Weighted clusters for the spin-1/2 Heisenberg model on the stacked anisotropic triangular lattice, J = (1, 0.5, 0.6)

Spins 1/2 sit on the infinite stacked anisotropic triangular lattice (identical layers directly above each other). Its 3D cell has one site (A), and A(0,1,0) is A shifted by (0,1,0) cells. Each cell's four bonds form three symmetry classes:
class 1, J₁ = 1: A–A(0,1,0), A–A(1,−1,0) (in a layer, making sheets)
class 2, J₂ = 0.5: A–A(1,0,0) (in a layer, making chains)
class 3, J₃ = 0.6: A–A(0,0,1) (between layers, making chains)
H = Σ J Sᵢ·Sⱼ counts each bond once, with ħ = 1. Bound the ground-state energy per site, e.

Bounds are rounded outwards (lower ones down, upper ones up). Gaps and percentages come from the printed numbers.

Let c₁, c₂, c₃ be the means of ⟨S·S⟩ over each class. Then e = 2c₁ + 0.5 c₂ + 0.6 c₃. Adding angular momenta shows 4c₁ + 2c₃ ≥ −2 on a six-arm star (A, A(0,1,0), A(0,−1,0), A(0,0,1), A(0,0,−1), A(1,−1,0), A(−1,1,0)), 4c₁ + 2c₂ + 2c₃ ≥ −5/2 on an eight-arm star and 2c₁ + c₂ ≥ −3/4 on a triangle (A, A(1,0,0), A(0,1,0)). Multiplying by 0.25, 0.05 and 0.4 and summing gives e ≥ −0.9250.

Any state bounds e from above. These repeat a unit along the given cell vectors, perhaps with commuting or disjoint gates on top, so that interval arithmetic can evaluate them on the infinite lattice.
optimized unit | repeated by | e ≤
two unentangled spins | (1,0,0) (0,1,1) (0,1,−1) | −0.525 + 10⁻⁶
two spins with 8 commuting gates exp(−iθSᶻSᶻ), one a bond, in local axes | (1,0,0) (0,1,1) (0,1,−1) | −0.6639
one 16-site cluster | (3,−2,0) (1,2,0) (0,0,2) | −0.6254
one 12-site cluster joined by three 4-site gates | (2,−2,0) (1,2,0) (0,0,2) | −0.6666

For Anderson's cluster bound, spread one cell's total couplings, 2 for c₁, 0.5 for c₂ and 0.6 for c₃, over the matching terms in a cluster, to make an operator W. Averaged over its symmetry copies, ⟨W⟩ = e in the ground state, so e ≥ λ for its lowest eigenvalue λ. The weights can be tuned, and other terms added with weights that cancel over equivalent places, since neither changes that average. These are six of 46 clusters tried with tuned weights, each the best trade-off of bound and simplicity in its size range, except IV, picked as a weaker contrast:
I, a triangle with three of its 15 neighbours: A, A(1,0,0), A(0,1,0), A(1,−1,0), A(0,1,1), A(0,1,−1)
II, A with six of its eight neighbours: A, A(0,0,1), A(0,0,−1), A(0,1,0), A(0,−1,0), A(1,−1,0), A(−1,1,0)
III, A with its eight neighbours and two further sites: A, A(1,0,0), A(−1,0,0), A(0,0,1), A(0,0,−1), A(0,1,0), A(0,−1,0), A(1,−1,0), A(−1,1,0), A(1,−2,0), A(−1,2,0)
IV, a class-2 bond with six of its twelve neighbours and four further sites: A, A(1,0,0), A(0,1,0), A(1,−1,0), A(0,0,1), A(0,0,−1), A(1,0,1), A(1,0,−1), A(0,1,1), A(0,1,−1), A(1,−1,1), A(1,−1,−1)
V, A with its eight neighbours and four further sites: A, A(1,0,0), A(−1,0,0), A(0,0,1), A(0,0,−1), A(0,1,0), A(0,−1,0), A(1,−1,0), A(−1,1,0), A(1,−2,0), A(−1,2,0), A(2,0,0), A(−2,0,0)
VI, a class-3 bond with its 14 neighbours: A, A(0,0,1), A(0,0,−1), A(0,0,2), A(1,0,0), A(−1,0,0), A(1,0,1), A(−1,0,1), A(0,1,0), A(0,−1,0), A(1,−1,0), A(−1,1,0), A(0,1,1), A(0,−1,1), A(1,−1,1), A(−1,1,1)

The table has certified lower bounds on e, with the number of free weights in brackets. The gap is from a row's best bound to the best trial state's energy, relative to that energy's magnitude, 0.6666.
cluster | sites | bonds by class | equal weights | tuned weights | added pair terms | added four-site terms | gap | seconds
I | 6 | 4+1+2 | −0.9580 | −0.9375 (1) | none free | none free | 41% | <0.1
II | 7 | 4+2+2 | −0.7533 | none free | none free | none free | 13% | <0.1
III | 11 | 12+4+2 | −0.9091 | −0.7521 (3) | −0.7521 (5) | −0.7519 (22) | 13% | 0.6
IV | 12 | 12+3+8 | −0.9325 | −0.9177 (3) | −0.9176 (6) | −0.9173 (38) | 38% | 1
V | 13 | 12+6+2 | −0.9687 | −0.7518 (4) | −0.7516 (8) | −0.7509 (35) | 13% | 4
VI | 16 | 16+8+9 | −0.8790 | −0.7474 (5) | −0.7382 (9) | not run | 11% | 12
On VI, tuned weights close 62% of the gap from −0.8790 and added pair terms 4.3%. The 11 sites of III beat the 12 of IV by 0.1654.

Number the sites of II from 1 to 7. Equal weights put 0.5 for c₁ on 1–4, 1–5, 1–6, 1–7; 0.25 for c₂ on 4–7, 5–6; 0.3 for c₃ on 1–2, 1–3. For total Sᶻ = 1/2, 3/2, 5/2, 7/2, W's lowest levels are −0.7532, −0.7532, −0.7532, 0.7750. Interval Cholesky factorization proves W ≥ −0.7533, so e ≥ −0.7533.

The best lower bound is the table's entry for VI with added pair terms, whose certificate isn't printed. So −0.7382 ≤ e ≤ −0.6666, which is 0.1416 to 0.2132 below the unentangled state's −0.525. Diagonalizing 16 sites with periods (2,−2,−1) (1,2,−1) (1,0,2) gives an uncertified −0.6380, which the upper bound rules out for the infinite lattice.
uncertified mean | optimum of cluster VI | best trial state | difference × coefficient in e
c₁ | −0.3293 | −0.3136 | 0.0314
c₂ | 0.1803 | 0.2036 | 0.0117
c₃ | −0.2827 | −0.2354 | 0.0284
The last column adds up to 0.0715, which differs from cluster VI's gap of 0.0716 owing to rounding.

Retuning cluster V, without added terms, at other values of J₂ gives these bounds, beside its uncertified means:
J₂ | e ≥ | c₁ | c₂ | c₃
−0.1 | −0.8957 | −0.35 | 0.24 | −0.29
0.1 | −0.8472 | −0.35 | 0.24 | −0.29
0.3 | −0.7992 | −0.35 | 0.24 | −0.28
0.7 | −0.7371 | −0.27 | −0.01 | −0.31
0.9 | −0.7514 | −0.22 | −0.14 | −0.32
1.3 | −0.8481 | −0.13 | −0.32 | −0.29
Used as a trial state at another J₂, the original ground state has energy e + (c₂)(J₂ − 0.5), which can't be below that row's bound. Since e ≤ −0.6666, J₂ = 0.9 gives c₂ ≥ (−0.7514 + 0.6666)/0.4 ≥ −0.212.